Testing twelve moments of three boson modes

The a are boson annihilation operators. Does any state have these means?
  (a) ⟨a₁a₃²⟩ = 0.1, ⟨a₁†a₁⟩ = 0.5, ⟨a₂†a₂⟩ = 0, ⟨a₃†a₃⟩ = 0.15, ⟨a₂²a₃²⟩ = −0.1, ⟨a₂†a₁²⟩ = 0.2, ⟨a₂†²a₁⟩ = 0.3, ⟨a₂†²a₂²⟩ = 0.3, ⟨a₃†²a₃²⟩ = 0.4, ⟨a₂†a₁a₂²⟩ = 0.1, ⟨a₂†a₃†²a₁⟩ = −0.3, ⟨a₁†a₂†a₁a₂⟩ = 0.1
  (b) ⟨a₁a₃²⟩ = 0.2, ⟨a₁†a₁⟩ = 0.45, ⟨a₂†a₂⟩ = 0.75, ⟨a₃†a₃⟩ = 0.8, ⟨a₂²a₃²⟩ = −0.4, ⟨a₂†a₁²⟩ = 0.2, ⟨a₂†²a₁⟩ = 0.2, ⟨a₂†²a₂²⟩ = 0.1, ⟨a₃†²a₃²⟩ = 0, ⟨a₂†a₁a₂²⟩ = 0.1, ⟨a₂†a₃†²a₁⟩ = 0.3, ⟨a₁†a₂†a₁a₂⟩ = 0
  (c) ⟨a₁a₃²⟩ = 0.2, ⟨a₁†a₁⟩ = 0.52, ⟨a₂†a₂⟩ = 0.52, ⟨a₃†a₃⟩ = 0.38, ⟨a₂²a₃²⟩ = 0, ⟨a₂†a₁²⟩ = 0.04, ⟨a₂†²a₁⟩ = 0.16, ⟨a₂†²a₂²⟩ = 0.16, ⟨a₃†²a₃²⟩ = 0.16, ⟨a₂†a₁a₂²⟩ = −0.3, ⟨a₂†a₃†²a₁⟩ = 0, ⟨a₁†a₂†a₁a₂⟩ = 0.16
  (d) ⟨a₁a₃²⟩ = 0.1, ⟨a₁†a₁⟩ = 0.36, ⟨a₂†a₂⟩ = 0.34, ⟨a₃†a₃⟩ = 0.44, ⟨a₂²a₃²⟩ = −0.3, ⟨a₂†a₁²⟩ = 0.2, ⟨a₂†²a₁⟩ = 0.32, ⟨a₂†²a₂²⟩ = 0.32, ⟨a₃†²a₃²⟩ = 0.08, ⟨a₂†a₁a₂²⟩ = 0, ⟨a₂†a₃†²a₁⟩ = −0.1, ⟨a₁†a₂†a₁a₂⟩ = 0.22

(a) For A = x₁·a₁ + x₂·a₁†a₂ + x₃·a₂² + x₄·a₃†² with real x, every state has ⟨A†A⟩ = xᵀMx ≥ 0. Here Mᵢⱼ is the real part of ⟨Oᵢ†Oⱼ⟩, for the operators O in A. The given means are real, so the adjoint of each operator has the same mean:
  M₁₁ = ⟨a₁†a₁⟩; M₁₂ = ⟨a₂†a₁²⟩; M₁₃ = ⟨a₂†²a₁⟩; M₁₄ = ⟨a₁a₃²⟩
  M₂₂ = ⟨a₂†a₂⟩ + ⟨a₁†a₂†a₁a₂⟩; M₂₃ = ⟨a₂†a₁a₂²⟩; M₂₄ = ⟨a₂†a₃†²a₁⟩
  M₃₃ = ⟨a₂†²a₂²⟩; M₃₄ = ⟨a₂²a₃²⟩
  M₄₄ = 2 + 4⟨a₃†a₃⟩ + ⟨a₃†²a₃²⟩
With the given numbers, M = [[0.5, 0.2, 0.3, 0.1], [0.2, 0.1, 0.1, −0.3], [0.3, 0.1, 0.3, −0.1], [0.1, −0.3, −0.1, 3]]. No principal 2 × 2 minor is negative. Completing squares,
  10xᵀMx = (2x₁ + x₂ + x₃ − 3x₄)² + (x₁ + x₃ + 7x₄)² + (x₃ − 5x₄)² − 53x₄².

The squared forms are independent, so a negative coefficient makes xᵀMx negative for some x, and no state has these means. For example, A = 3a₁ − 5a₁†a₂ − a₂² − a₃†² demands 2 + 9⟨a₁†a₁⟩ + 25⟨a₂†a₂⟩ + 4⟨a₃†a₃⟩ − 6⟨a₂†²a₁⟩ − 6⟨a₁a₃²⟩ − 30⟨a₂†a₁²⟩ + 10⟨a₂†a₃†²a₁⟩ + 10⟨a₂†a₁a₂²⟩ + 25⟨a₁†a₂†a₁a₂⟩ + 2⟨a₂²a₃²⟩ + ⟨a₂†²a₂²⟩ + ⟨a₃†²a₃²⟩ ≥ 0, but 2 + 9·0.5 + 4·0.15 − 6·0.3 − 6·0.1 − 30·0.2 + 10·(−0.3) + 10·0.1 + 25·0.1 + 2·(−0.1) + 0.3 + 0.4 = −0.3.

(b) With the given numbers, M = [[0.45, 0.2, 0.2, 0.2], [0.2, 0.75, 0.1, 0.3], [0.2, 0.1, 0.1, −0.4], [0.2, 0.3, −0.4, 5.2]]. Completing squares,
  20xᵀMx = 2(2x₁ + x₂ + x₃ − 4x₄)² + (x₁ + 20x₄)² + (1/13)(13x₂ + 14x₄)² − (4460/13)x₄².

No state has these means: A = 3a₁ − 6a₂² − a₃†² demands 2 + 9⟨a₁†a₁⟩ + 4⟨a₃†a₃⟩ − 36⟨a₂†²a₁⟩ − 6⟨a₁a₃²⟩ + 12⟨a₂²a₃²⟩ + 36⟨a₂†²a₂²⟩ + ⟨a₃†²a₃²⟩ ≥ 0, but 2 + 9·0.45 + 4·0.8 − 36·0.2 − 6·0.2 + 12·(−0.4) + 36·0.1 = −0.35.

(c) With the given numbers, M = [[0.52, 0.04, 0.16, 0.2], [0.04, 0.68, −0.3, 0], [0.16, −0.3, 0.16, 0], [0.2, 0, 0, 3.68]]. Completing squares,
  50xᵀMx = (1/46)(5x₁ + 92x₄)² + (1/8)(8x₁ − 15x₂ + 8x₃)² + (1/376)(136x₁ + 47x₂)² − (68611/2162)x₁².

No state has these means: A = a₁ − a₁†a₂ − 2a₂² demands ⟨a₁†a₁⟩ + ⟨a₂†a₂⟩ − 4⟨a₂†²a₁⟩ − 2⟨a₂†a₁²⟩ + 4⟨a₂†a₁a₂²⟩ + ⟨a₁†a₂†a₁a₂⟩ + 4⟨a₂†²a₂²⟩ ≥ 0, but 0.52 + 0.52 − 4·0.16 − 2·0.04 + 4·(−0.3) + 0.16 + 4·0.16 = −0.08.

(d) With the given numbers, M = [[0.36, 0.2, 0.32, 0.1], [0.2, 0.56, 0, −0.1], [0.32, 0, 0.32, −0.3], [0.1, −0.1, −0.3, 3.84]]. Completing squares,
  50xᵀMx = (1/16)(16x₁ + 16x₃ − 15x₄)² + 2(x₁ + 5x₂ + 10x₄)² − (1/22)(22x₂ + 105x₄)² + (84317/176)x₄².

No state has these means: A = 2a₁ − a₁†a₂ − 2a₂² demands 4⟨a₁†a₁⟩ + ⟨a₂†a₂⟩ − 8⟨a₂†²a₁⟩ − 4⟨a₂†a₁²⟩ + 4⟨a₂†a₁a₂²⟩ + ⟨a₁†a₂†a₁a₂⟩ + 4⟨a₂†²a₂²⟩ ≥ 0, but 4·0.36 + 0.34 − 8·0.32 − 4·0.2 + 0.22 + 4·0.32 = −0.08.